Weighted clusters for the spin-1/2 XY model on a planar tiling (3³; 3⁹), J = (0.3, 1), Δ = 0

Spins 1/2 sit on an infinite planar tiling with the polygons (3³; 3⁹) around its vertices. Its 2D cell has two sites (A, B), and A(1,0) is A shifted by (1,0) cells. Each cell's six bonds form two symmetry classes:
class 1, J₁ = 0.3: A–A(1,0), A–A(0,1), A–A(1,−1) (making a connected net)
class 2, J₂ = 1: A–B, A–B(−1,0), A–B(0,−1) (making a connected net)
H = Σ J (SˣᵢSˣⱼ + SʸᵢSʸⱼ + Δ SᶻᵢSᶻⱼ) counts each bond once, with Δ = 0 and ħ = 1. Bound the ground-state energy per site, e.

Bounds are rounded outwards (lower ones down, upper ones up). Gaps and percentages come from the printed numbers.

Let t₁, t₂ be the means of ⟨SˣSˣ + SʸSʸ⟩ over each class and z₁, z₂ those of ⟨SᶻSᶻ⟩ over each class. Then e = 0.45 t₁ + 1.5 t₂. One bond splits by its total Sᶻ, with levels −0.15, 0.15, 0 in class 1; −0.5, 0.5, 0 in class 2. Term by term, e ≥ −(3/2) × 0.15 − (3/2) × 0.5 = −0.9750.

Any state bounds e from above. These repeat a unit along the given cell vectors, perhaps with commuting or disjoint gates on top, so that interval arithmetic can evaluate them on the infinite lattice.
optimized unit | repeated by | e ≤
two unentangled spins | (1,0) (0,1) | −0.2625 + 10⁻⁶
two spins with 6 commuting gates exp(−iθSᶻSᶻ), one a bond, in local axes | (1,0) (0,1) | −0.3284
one 16-site cluster | (3,−2) (1,2) | −0.3223
one 16-site cluster joined by three 4-site gates | (3,−2) (1,2) | −0.3335

For Anderson's cluster bound, spread one cell's total couplings, 0.9 for t₁, 3 for t₂, 0 for z₁ and 0 for z₂, over the matching terms in a cluster, to make an operator W. Averaged over its symmetry copies, ⟨W⟩ = 2e in the ground state, so e ≥ λ/2 for its lowest eigenvalue λ. The weights can be tuned, and other terms added with weights that cancel over equivalent places, since neither changes that average. These are six of 50 clusters tried with tuned weights, each the best trade-off of bound and simplicity in its size range, except V, picked as a weaker contrast:
I, B with its three neighbours and one further site: B, A, A(1,0), A(0,1), A(1,1)
II, a class-1 triangle with four of its 15 neighbours: A, A(1,0), A(1,−1), B, B(1,−1), A(0,1), A(2,−1)
III, a class-1 triangle with six of its 15 neighbours: A, A(1,0), A(1,−1), B, B(1,−1), A(0,1), A(2,−1), A(2,0), A(1,1)
IV, a class-1 triangle with eight of its 15 neighbours: A, A(1,0), A(1,−1), B, B(1,−1), A(0,1), A(2,−1), A(2,0), A(1,1), B(1,0), B(0,−1)
V, a class-1 triangle with nine of its 16 neighbours: A, A(1,0), A(0,1), A(1,1), A(1,−1), A(−1,1), B(1,0), B(−1,0), B(0,1), B(0,−1), B(1,−1), B(−1,1)
VI, B with its three neighbours and ten further sites: B, A, A(1,0), A(0,1), A(1,−1), A(−1,1), A(−1,0), A(0,−1), B(−1,0), B(0,−1), B(1,−1), B(−1,1), A(2,−1), A(−1,2)

The table has certified lower bounds on e, with the number of free weights in brackets. The gap is from a row's best bound to the best trial state's energy, relative to that energy's magnitude, 0.3335.
cluster | sites | bonds by class | equal weights | tuned weights | added pair terms | added four-site terms | gap | seconds
I | 5 | 5+3 | −0.4592 | −0.3577 (6) | none free | −0.3576 (9) | 7.2% | 0.2
II | 7 | 7+6 | −0.3790 | −0.3544 (10) | none free | −0.3532 (32) | 5.9% | 0.3
III | 9 | 12+6 | −0.4363 | −0.3503 (16) | −0.3500 (26) | not run | 4.9% | 0.6
IV | 11 | 12+11 | −0.3857 | −0.3448 (22) | −0.3446 (44) | not run | 3.3% | 3
V | 12 | 9+12 | −0.4174 | −0.3971 (4) | −0.3966 (8) | not run | 19% | 1
VI | 14 | 16+15 | −0.3588 | −0.3440 (30) | −0.3427 (70) | not run | 2.8% | 34
On VI, tuned weights close 58% of the gap from −0.3588 and added pair terms 5.1%. The 11 sites of IV beat the 12 of V by 0.052.

Number the sites of II from 1 to 7. Each row's terms share its weight evenly.
for | terms | equal weight | mean in a ground state of that W | tuned weight
t₁ | 1–2, 2–3 | 9/35 | 0.014 | 0.357
t₁ | 1–3 | 9/70 | −0.392 | −0.086
t₁ | 1–6, 3–7 | 9/35 | 0.150 | 0.289
t₁ | 2–6, 2–7 | 9/35 | 0.149 | 0.34
t₂ | 1–4, 3–5 | 1 | −0.200 | 0.929
t₂ | 2–4, 2–5 | 1 | −0.208 | 1.152
t₂ | 4–6, 5–7 | 1 | −0.380 | 0.919
z₁ | 1–2, 2–3 | 0 | −0.011 | −0.038
z₁ | 1–3 | 0 | −0.169 | −0.074
z₁ | 1–6, 3–7 | 0 | 0.031 | 0.13
z₁ | 2–6, 2–7 | 0 | 0.027 | −0.018
z₂ | 1–4, 3–5 | 0 | −0.060 | 0.052
z₂ | 2–4, 2–5 | 0 | −0.067 | −0.04
z₂ | 4–6, 5–7 | 0 | −0.155 | −0.012
Equal weights let t₂ be −0.380 on 4–6 but −0.200 on the equivalent 1–4. Tuning gives these two terms the weights 0.460 and 0.465, and both means become −0.274 in a mixture of the tuned W's lowest states. For total Sᶻ = 1/2, 3/2, 5/2, 7/2, W's lowest levels are −0.7088, −0.7086, −0.4273, 0.0000. With these rounded weights, interval Cholesky factorization proves W ≥ −0.7089, so e ≥ −0.3545. The table's −0.3544 comes from a separate certificate, with the weights tuned to seven decimals.

The best lower bound is the table's entry for VI with added pair terms, whose certificate isn't printed. So −0.3427 ≤ e ≤ −0.3335, which is 0.0710 to 0.0802 below the unentangled state's −0.2625. Diagonalizing 16 sites with periods (3,−2) (1,2) gives an uncertified −0.3415.
uncertified mean | optimum of cluster VI | best trial state | difference × coefficient in e
t₁ | 0.1713 | 0.1726 | 0.0006
t₂ | −0.2798 | −0.2741 | 0.0086
z₁ | 0.0085 | 0.0129 | 0.0000
z₂ | −0.0866 | −0.0793 | 0.0000
The last column adds up to 0.0092, which is cluster VI's gap.

Retuning cluster IV, without added terms, at other values of Δ gives these bounds, beside its uncertified means:
Δ | e ≥ | t₁ | t₂ | z₁ | z₂
−0.6 | −0.2971 | 0.06 | −0.10 | 0.18 | 0.14
−0.4 | −0.2995 | 0.18 | −0.28 | 0.03 | −0.07
−0.2 | −0.3204 | 0.17 | −0.28 | 0.02 | −0.08
0.2 | −0.3714 | 0.15 | −0.28 | 0.01 | −0.10
0.4 | −0.3994 | 0.14 | −0.27 | 0.02 | −0.10
0.8 | −0.4597 | 0.11 | −0.25 | 0.03 | −0.11
Used as a trial state at another Δ, the original ground state has energy e + (0.45 z₁ + 1.5 z₂)(Δ), which can't be below that row's bound. Since e ≤ −0.3335, Δ = 0.8 gives 0.45 z₁ + 1.5 z₂ ≥ (−0.4597 + 0.3335)/0.8 ≥ −0.158 and Δ = −0.4 gives 0.45 z₁ + 1.5 z₂ ≤ (−0.2995 + 0.3335)/(−0.4) ≤ −0.085.